Three charges, L = 1 with even parity: a lower bound from the local energy, built term by term

Particles 1, 2 and 3 move with masses 1, 10 and 0.5 and charges −1, −1 and 1.5, and their centre of mass is at rest. The distances of 1 and 2 from 3 are a and b, and from each other u. Throughout, ∇² stands for Σ∇ᵢ²/mᵢ and ∇f·∇g for Σ∇ᵢf·∇ᵢg/mᵢ, summed over the moving particles. E is the lowest level with orbital angular momentum 1 and even parity. In units with ħ = 1, in which the Coulomb energy of unit charges at unit distance is 1,
  H = −∇²/2 + V, with V = −3/(2a) − 3/(2b) + 1/u.
A large variational calculation gives E ≈ −0.156815 (computed), and the continuum for this symmetry starts at −15/112 (the symmetry rules out s orbitals). The task is to prove a lower bound without a basis set.

The configurations are |a − b| ≤ u ≤ a + b. The cosines of the triangle's angles at 1, 2 and 3 are c₁ = (a² + u² − b²)/(2au), c₂ = (b² + u² − a²)/(2bu) and c = (a² + b² − u²)/(2ab). The Cartesian coordinates x₁, y₁, x₂, y₂ are measured from 3. The lowest state with angular momentum 0 about the z axis is unique and has no nodes beyond those that its symmetry forces, so it is χ times a function of a, b and u, where χ = x₁y₂ − y₁x₂. As ∇²χ = 0, ∇²(χf) = χΔf, where Δf = ∇²f + 2∇χ·∇f/χ. Then
  |∇a|² = 3, |∇b|² = 21/10, |∇u|² = 11/10, ∇a·∇b = 2c, ∇a·∇u = c₁, ∇b·∇u = c₂/10, Δa = 12/a, Δb = 42/(5b), Δu = 22/(5u).

The local energy of φ = χ exp(−S) is
  W = Hφ/φ = V + ΔS/2 − |∇S|²/2.
For any state ψ of this form, integration by parts gives ⟨ψ|H − W|ψ⟩ = ∫|∇ψ − ψ∇φ/φ|²/2 ≥ 0, so E ≥ inf W (Barta's inequality). Here S must be finite inside the region. It may have cusps, but no kink across a surface, which would add a delta function to W. W is concave in the coefficients of S, so optimizing them is a convex problem with one constraint for each configuration, and only a few constraints are active. Adding a multiple of f to S changes W at the rate Δf/2 − ∇S·∇f. It can raise the best bound by at most its coefficient times the sum of these rates, weighted by the active constraints' Lagrange multipliers. Limits are for ε → 0⁺. Where W diverges, the constraint is that its leading coefficient is not negative, and the rates are those of that coefficient. The rates use the printed coefficients. Multipliers and optimized values are only computed. The multipliers add up to 1, apart from those where W diverges, and negligible ones are left out. “Proved” means that W ≥ the bound, with its denominators cleared, was verified rigorously for all configurations by Bernstein subdivision. Proved bounds are rounded down, and the gaps and their percentages come from the bounds and E as printed.

Start with S = αa + βb + γu, for which
  W = 3(4α − 1)/(2a) + 3(14β − 5)/(10b) + (11γ + 5)/(5u) − 3α²/2 − 21β²/20 − 11γ²/20 − 2αβc − αγc₁ − βγc₂/10.
With γ = 0, β = 0.36 and α = 0.25, E ≥ −0.41 is proved, which leaves a gap of 0.25 to the computed E.
At the optimum, the active constraints are:
  (1) a = 1/ε + 10, b = 10, u = 1/ε (particle 1 far away, in line on the same side of 3): W → −1.5α² − 2αβ − αγ − 1.05β² + 0.1βγ − 0.55γ² + 0.42β − 0.15, multiplier 0.5
  (2) a = 10, b = 1/ε + 10, u = 1/ε (particle 2 far away, in line on the same side of 3): W → −1.5α² − 2αβ + αγ − 1.05β² − 0.1βγ − 0.55γ² + 0.6α − 0.15, multiplier 0.5
  (3) a = 10 + ε, b = ε, u = 10 (particle 2 at 3, in line on the same side of 3): εW → 4.2β − 1.5, multiplier 0.25
  (4) a = ε, b = 10 + ε, u = 10 (particle 1 at 3, in line on the same side of 3): εW → 6α − 3/2, multiplier 0.19
Constraint (1) lies on a = 1/ε + ℓ, b = ℓ, u = 1/ε for some ℓ, where
  W → 3(14β − 5)/(10ℓ) − 3(α + 2β/3 + γ/3)²/2 − 23(β − γ)²/60.

Each new term comes from a scan of simple ones, with constants sized from the variational wave function. Every candidate in turn is added, with all the coefficients roughly optimized, and one is picked by how much of the gap it closes, with a penalty for a long Δf. The other candidates shown are sampled afterwards, favouring those that gain, but leaving out any that beat it or nearly tie. Pairs of the candidates shown are tried too, though some may be skipped. A pair is kept only if it looks clearly better than those tried that include the term picked and have no tiny coefficient. The search also tries dropping a term that it added earlier, or changing any constant in it. These tries are reported only when they are adopted.

Round 1. About 180 candidates are tried for a term δf, including these:
  f = u²/(a + b), Δf = 11/(a + b) − 12u²/(a(a + b)²) − 42u²/(5b(a + b)²) − 2u(10c₁ + c₂)/(5(a + b)²) + u²(51 + 40c)/(5(a + b)³).
  f = (b − u)²/(10 + b + u), Δf = 84(b − u)/(5b(10 + b + u)) − 44(b − u)/(5u(10 + b + u)) + 2(16 − c₂)/(5(10 + b + u)) − 42(b − u)²/(5b(10 + b + u)²) − 22(b − u)²/(5u(10 + b + u)²) − 4(b − u)/(10 + b + u)² + 2(16 + c₂)(b − u)²/(5(10 + b + u)³).
  f = a²/(b + u), Δf = 30/(b + u) − 42a²/(5b(b + u)²) − 22a²/(5u(b + u)²) − 4a(2c + c₁)/(b + u)² + 2a²(16 + c₂)/(5(b + u)³).
Two more from the sample are left out, because their weighted sums of rates are unreliable.
With all the coefficients optimized again:
  f | rates at (1), (2), (3), (4) | weighted sum | best δ | bound
  u²/(a + b) | 1.88, 2.55, −4.2, −6 | 0.025 | no gain (meaning under about 1% of what is left to gain)
  (b − u)²/(10 + b + u) | 2.3, 0, −5.3, 0 | −0.18 | no gain
  a²/(b + u) | −1.9, 0, −4.2, 0 | −2 | −0.079 | −0.318
Keep a²/(b + u), so that S = αa + βb + γu + δa²/(b + u).
With δ = −0.08, γ = 0.27, β = 0.3 and α = 0.25, E ≥ −0.319 is proved, which leaves a gap of 0.16.
At the optimum, the active constraints are:
  (1) a = 1/ε, b = 1/ε² + 1/ε, u = 1/ε² (both far away, in line on the same side of 3): W → −1.5α² − 2αβ + αγ − 1.05β² − 0.1βγ − 0.55γ², multiplier 0.92
  (2) a = 2/ε, b = 1/ε, u = 1/ε (both far away, in line on the same side of 3): W → −1.5α² − 2αβ − αγ − 3αδ − 1.05β² + 0.1βγ − 2βδ − 0.55γ² − γδ − 1.5δ², multiplier 0.08
  (3) a = ε, b = 10 + ε, u = 10 (particle 1 at 3, in line on the same side of 3): εW → 6α − 3/2, multiplier 0.13
  (4) a = ε, b = 0.21ε, u = 1.21ε (both at 3, in line on opposite sides of 3): the coefficient of 1/ε in W, multiplier 0.057

Round 2. About 170 candidates are tried for a term ηf, including these:
  f = ln(20 + b), Δf = 42/(5b(20 + b)) − 21/(10(20 + b)²).
  f = abu/(100 + a + b + u)³.
  f = b²/(20 + b), Δf = 21/(20 + b) − 84b/(5(20 + b)²) + 21b²/(5(20 + b)³).
Two more from the sample are left out, because their weighted sums of rates are unreliable.
With all the coefficients optimized again:
  f | rates at (1), (2), (3), (4) | weighted sum | best η | bound
  ln(20 + b) | 0, 0, 0, 1 | 0.057 | 6.2 | −0.188
  abu/(100 + a + b + u)³ | 0, 0, 0.00035, 0 | 0.000046 | no gain
  b²/(20 + b) | −1.2, −0.94, 0, 0 | −1.2 | −0.23 | −0.189
Keep ln(20 + b), so that S = αa + βb + γu + δa²/(b + u) + η ln(20 + b).
With η = 6, δ = −0.14, γ = 0.06, β = 0.03 and α = 0.302, E ≥ −0.189 is proved, which leaves a gap of 0.032.
At the optimum, the active constraints are:
  (1) a = 14.9, b = 4.9, u = 14.4 (75° apart as seen from 3): multiplier 0.84
  (2) a = 3.5, b = 14.1, u = 10.6 (in line on the same side of 3): multiplier 0.16
  (3) a = ε, b = 0.5ε, u = 1.5ε (both at 3, in line on opposite sides of 3): εW → 6α + 8.4β + 22γ/15 + 143δ/24 + 0.42η − 23/6, multiplier 0.0054

Round 3. About 170 candidates are tried for a term ζf, including these:
  f = ln(10 + a − b + u), Δf = 12/(a(10 + a − b + u)) − 42/(5b(10 + a − b + u)) + 22/(5u(10 + a − b + u)) − (31 − 20c + 10c₁ − c₂)/(5(10 + a − b + u)²).
  f = (u − a)/(10 + a + u), Δf = −12/(a(10 + a + u)) + 22/(5u(10 + a + u)) − 12(u − a)/(a(10 + a + u)²) − 22(u − a)/(5u(10 + a + u)²) + 19/(5(10 + a + u)²) + (41 + 20c₁)(u − a)/(5(10 + a + u)³).
  f = (b − u)/(20 + b + u), Δf = 42/(5b(20 + b + u)) − 22/(5u(20 + b + u)) − 42(b − u)/(5b(20 + b + u)²) − 22(b − u)/(5u(20 + b + u)²) − 2/(20 + b + u)² + 2(16 + c₂)(b − u)/(5(20 + b + u)³).
  f = b²/(10 + a + u), Δf = 21/(10 + a + u) − 12b²/(a(10 + a + u)²) − 22b²/(5u(10 + a + u)²) − 2b(20c + c₂)/(5(10 + a + u)²) + b²(41 + 20c₁)/(5(10 + a + u)³).
  f = au/(a + u), Δf = (22a⁴ + 21a³u − 10ab²u + 40au³ + 60u⁴)/(5au(a + u)³).
With all the coefficients optimized again:
  f | rates at (1), (2), (3) | weighted sum | best ζ | bound
  ln(10 + a − b + u) | −0.013, 0.16, −0.093 | 0.014 | 0.95 | −0.180
  (u − a)/(10 + a + u) | 0.0034, −0.015, −0.45 | −0.0020 | −0.76 | −0.187
  (b − u)/(20 + b + u) | 0.00266, −0.0234, 0.347 | 0.00036 | 2.4 | −0.187
  b²/(10 + a + u) | 0.073, −1.1, 0 | −0.11 | −0.054 | −0.183
  au/(a + u) | −0.084, 0.20, 2.1 | −0.027 | −0.076 | −0.187
Keep ln(10 + a − b + u), so that S = αa + βb + γu + δa²/(b + u) + η ln(20 + b) + ζ ln(10 + a − b + u).
With ζ = 1, η = 6, δ = −0.08, γ = 0.02, β = 0.11 and α = 0.171, E ≥ −0.181 is proved, which leaves a gap of 0.024.
At the optimum, the active constraints are:
  (1) a = 14.2, b = 5.5, u = 13.3 (69° apart as seen from 3): multiplier 0.83
  (2) a = 4, b = 12.4, u = 11.4 (66° apart as seen from 3): multiplier 0.17
  (3) a = ε, b = 0.26ε, u = 1.26ε (both at 3, in line on opposite sides of 3): the coefficient of 1/ε in W, multiplier 0.0061

Round 4. About 170 candidates are tried for a term κf, including these:
  f = bu/(10 + a + b + u).
  f = b²/(10 + a + b + u), Δf = 21/(10 + a + b + u) − 12b²/(a(10 + a + b + u)²) − 22b²/(5u(10 + a + b + u)²) − 2b(42 + 20c + c₂)/(5(10 + a + b + u)²) + 2b²(31 + 20c + 10c₁ + c₂)/(5(10 + a + b + u)³).
  f = (b − u)²/(50 + b + u)³.
  f = bu/(100 + a + b + u).
With all the coefficients optimized again:
  f | rates at (1), (2), (3) | weighted sum | best κ | bound
  bu/(10 + a + b + u) | −0.026, −0.12, 0 | −0.042 | −0.46 | −0.1713
  b²/(10 + a + b + u) | 0.027, −0.23, 0 | −0.017 | −0.072 | −0.1786
  (b − u)²/(50 + b + u)³ | 0.000015, 0.0000054, 0 | 0.000013 | 870 | −0.1736
  bu/(100 + a + b + u) | −0.0071, −0.025, 0 | −0.010 | −0.27 | −0.1773
Keep bu/(10 + a + b + u), so that S = αa + βb + γu + δa²/(b + u) + η ln(20 + b) + ζ ln(10 + a − b + u) + κbu/(10 + a + b + u).
With κ = −0.46, ζ = 2.3, η = 6, δ = −0.03, γ = 0.05, β = 0.283 and α = 0.043, E ≥ −0.1717 is proved, which leaves a gap of 0.015.
At the optimum, the active constraints are:
  (1) a = 13.1, b = 4.3, u = 12.2 (69° apart as seen from 3): multiplier 0.51
  (2) a = 6.5, b = 12.2, u = 11.7 (70° apart as seen from 3): multiplier 0.45
  (3) a = 1/ε, b = 2.8, u = 1/ε + 2.8 (particle 1 far away, in line on opposite sides of 3): multiplier 0.04
Constraint (3) lies on a = 1/ε, b = ℓ, u = 1/ε + ℓ for some ℓ, where
  W → 3(14β − 14δ + 7κ − 5)/(10ℓ) + 21η/(5ℓ(20 + ℓ)) − 21η/(20(20 + ℓ)²) − 3(α − 2β/3 + γ/3 + 7δ/3 − κ/3 − 2η/(3(20 + ℓ)))²/2 − 23(β + γ − 2δ + 0.5κ + η/(20 + ℓ))²/60.

Round 5. About 170 candidates are tried for a term νf, including these:
  f = au/(30 + a + u)², Δf = 22a/(5u(30 + a + u)²) + 12u/(a(30 + a + u)²) + 2c₁/(30 + a + u)² − 2a(33 + 10c₁)/(5(30 + a + u)³) − 4u(9 + c₁)/(30 + a + u)³ + 3au(41 + 20c₁)/(5(30 + a + u)⁴).
  f = (a − b)²/(10 + a + b).
  f = ln(100 + u²), Δf = 11/(100 + u²) − 22u²/(5(100 + u²)²).
  f = (a − b)²/(20 + a + b).
  f = ln(1000 + u²), Δf = 11/(1000 + u²) − 22u²/(5(1000 + u²)²).
With all the coefficients optimized again:
  f | rates at (1), (2), (3) | weighted sum | best ν | bound
  au/(30 + a + u)² | −0.00064, −0.00011, 0 | −0.00038 | −9.9 | −0.1689
  (a − b)²/(10 + a + b) | −0.084, −0.0049, −1.5 | −0.11 | −0.017 | −0.1698
  ln(100 + u²) | −0.0026, 0.0012, 0 | −0.00079 | no gain
  (a − b)²/(20 + a + b) | −0.065, −0.010, −1.5 | −0.098 | −0.022 | −0.1697
  ln(1000 + u²) | 0.00033, 0.0011, 0 | 0.00066 | 7.4 | −0.1667
Keep ln(1000 + u²), so that S = αa + βb + γu + δa²/(b + u) + η ln(20 + b) + ζ ln(10 + a − b + u) + κbu/(10 + a + b + u) + ν ln(1000 + u²).
With ν = 7.4, κ = −0.42, ζ = 2.5, η = 6, δ = −0.026, γ = −0.127, β = 0.283 and α = 0.031, E ≥ −0.167 is proved, which leaves a gap of 0.010.
The search went further, but those steps are left out, as each gained little or was not proved.

In all, S = 0.031a + 0.283b − 0.127u − 0.026a²/(b + u) + 6 ln(20 + b) + 2.5 ln(10 + a − b + u) − 0.42bu/(10 + a + b + u) + 7.4 ln(1000 + u²)
gives E ≥ −0.167. The gap is 4.0% of the first one, and 45% of the binding energy. Optimized, all the terms give −0.1667, and leaving out one that was added earlier would give:
  without a²/(b + u): −0.1721
  without ln(20 + b): −0.308
  without ln(10 + a − b + u): −0.187
  without bu/(10 + a + b + u): −0.179